Handy–Bessis bounds for a linear rotor in the potential 12 cos θ + 4 cos²θ, with M = 3

A linear rigid rotor at an angle θ to a field has H = J² + V, with V = 12 cos θ + 4 cos²θ, in units of its rotational constant. Its angular momentum about the field is M = 3, and J is not truncated. Bound the lowest level of this sector, E₀.

Bounds, including derived ones, are rounded outwards (lower ones down, upper ones up). Widths and widening factors come from the printed numbers.

Let z = cos θ, with a prime for d/dz. The lowest state has no node, so μₜ = ∫zᵗ Gψ dz, with G = (1 − z²)^(3/2), are the moments of a positive measure. For a test function Gh, (H − E)Gh = GR with
  R = (z² − 1)h″ + 8zh′ + (4z² + 12z + 12 − E)h.
At E = E₀, ∫GRψ dz = 0. Taking h = zᵗ gives
  4μₜ₊₂ + 12μₜ₊₁ + [(t + 3)(t + 4) − E]μₜ − t(t − 1)μₜ₋₂ = 0
With μ₀ = 1, in terms of E and μ₁,
  μ₂ = −3 + 0.25E − 3μ₁
  μ₃ = 9 − 0.75E + 4μ₁ + 0.25Eμ₁
  μ₄ = (−64 − 6E + E² + 168μ₁ − 24Eμ₁)/16
  μ₅ = (−1320 + 180E − 6E² − 1152μ₁ + 46Eμ₁ + E²μ₁)/16
  μ₆ = (18848 − 1840E + 10E² + E³ + 3840μ₁ + 960Eμ₁ − 36E²μ₁)/64

Their Hankel matrix must be positive, also when weighted by 1 − z². For instance,
  μ₂ − μ₁² = −3 + 0.25E − 3μ₁ − μ₁² ≥ 0
  μ₂μ₄ − μ₃² = (−4416 + 872E − 54E² + E³ − 5856μ₁ + 624Eμ₁ − 12E²μ₁ − 3040μ₁² + 160Eμ₁² − 4E²μ₁²)/64 ≥ 0
Where that fails, some h has R > 0, which the integral above forbids at E₀. At E = 10.73,
  h = z² − 2.1z + 1.6
  h′ = 2z − 2.1
  h″ = 2
  R = 4z⁴ + 3.6z³ + 0.47z² − 0.267z + 0.032
R is positive for −1 < z < 1, with minimum 0.014 at z ≈ 0.113. As h > 0 too, the local energy E + R/h exceeds E, and E₀ > 10.73 (Barta).
At E = 11,
  h = −z² + 2.6z − 1.8
  h′ = −2z + 2.6
  h″ = −2
  R = −4z⁴ − 1.6z³ + 5z² + 1.8z + 0.2
R is positive for −1 < z < 1, with minimum 0.043 at z ≈ −0.174. Here h < 0, so the local energy E + R/h is below E, and E₀ < 11.
The table has the best bounds found as more moments are used, each with an exactly checked h. Diagonalization guides the search for E. The interval's width is relative to the first excitation energy in this sector, E₁ − E₀ ≈ 9.75.

moments up to | matrix size | E₀ | width | seconds
z² | 2 | [3.9, 28.1] | 2.5 | 0.02
z⁴ | 3 | [10.752, 10.96] | 0.021 | 0.03
z⁶ | 4 | [10.786, 10.799] | 0.0013 | 0.03
z⁸ | 5 | [10.79284, 10.79302] | 1.8×10⁻⁵ | 0.03
z¹⁰ | 6 | [10.7929297, 10.7929309] | 1.2×10⁻⁷ | 0.04

With moments up to z⁴: leaving out the matrix weighted by 1 − z² widens the interval to [10.752, 12.6], by a factor of 8.9.

Perturbation theory about the free rotor multiplies its lowest state by 1 + h₁ + h₂ + …, with
  h₁ = (−27z − 4z²)/18
  h₂ = (5346z + 40415z² + 11583z³ + 810z⁴)/40095
Its partial sums, of the terms as rounded, compare with the best bounds on E₀ as follows.

order | energy term | sum | (sum − nearer bound)/(E₁ − E₀)
0 and 1 | 112/9 ≈ 12.44444 | 12.44444 | 0.17
2 | −16166/8019 ≈ −2.01596 | 10.42848 | −0.037
3 | ≈ 0.30612 | 10.73460 | −0.0060
4 | ≈ 0.13911 | 10.87371 | 0.0083
5 | ≈ −0.08890 | 10.78481 | −8.3×10⁻⁴
6 | ≈ −0.01303 | 10.77178 | −0.0022

Let E* be the lowest level for M = 4. With test functions (1 − z²)² h,
  R = (z² − 1)h″ + 10zh′ + (4z² + 12z + 20 − E)h
  4μₜ₊₂ + 12μₜ₊₁ + [(t + 4)(t + 5) − E]μₜ − t(t − 1)μₜ₋₂ = 0
  μ₂ = −5 + 0.25E − 3μ₁
  μ₃ = 15 − 0.75E + 1.5μ₁ + 0.25Eμ₁
  μ₄ = (128 − 26E + E² + 432μ₁ − 24Eμ₁)/16
At E = 19.18,
  h = z² − 2.8z + 2.52
  h′ = 2z − 2.8
  h″ = 2
  R = 4z⁴ + 0.8z³ − 0.7z² − 0.056z + 0.0664
R is positive for −1 < z < 1, with minimum 0.026 at z ≈ −0.364. Also h > 0, so E* > 19.18.
At E = 19.37,
  h = −z² + 3.4z − 3
  h′ = −2z + 3.4
  h″ = −2
  R = −4z⁴ + 1.6z³ + 6.17z² + 0.142z + 0.11
R is positive for −1 < z < 1, with minimum 0.11 at z ≈ −0.0116. Here h < 0, so the local energy E + R/h is below E, and E* < 19.37.
Moments up to z¹⁰ put E* in [19.20709048, 19.20709093], and E* − E₀ in [8.41415958, 8.41416123].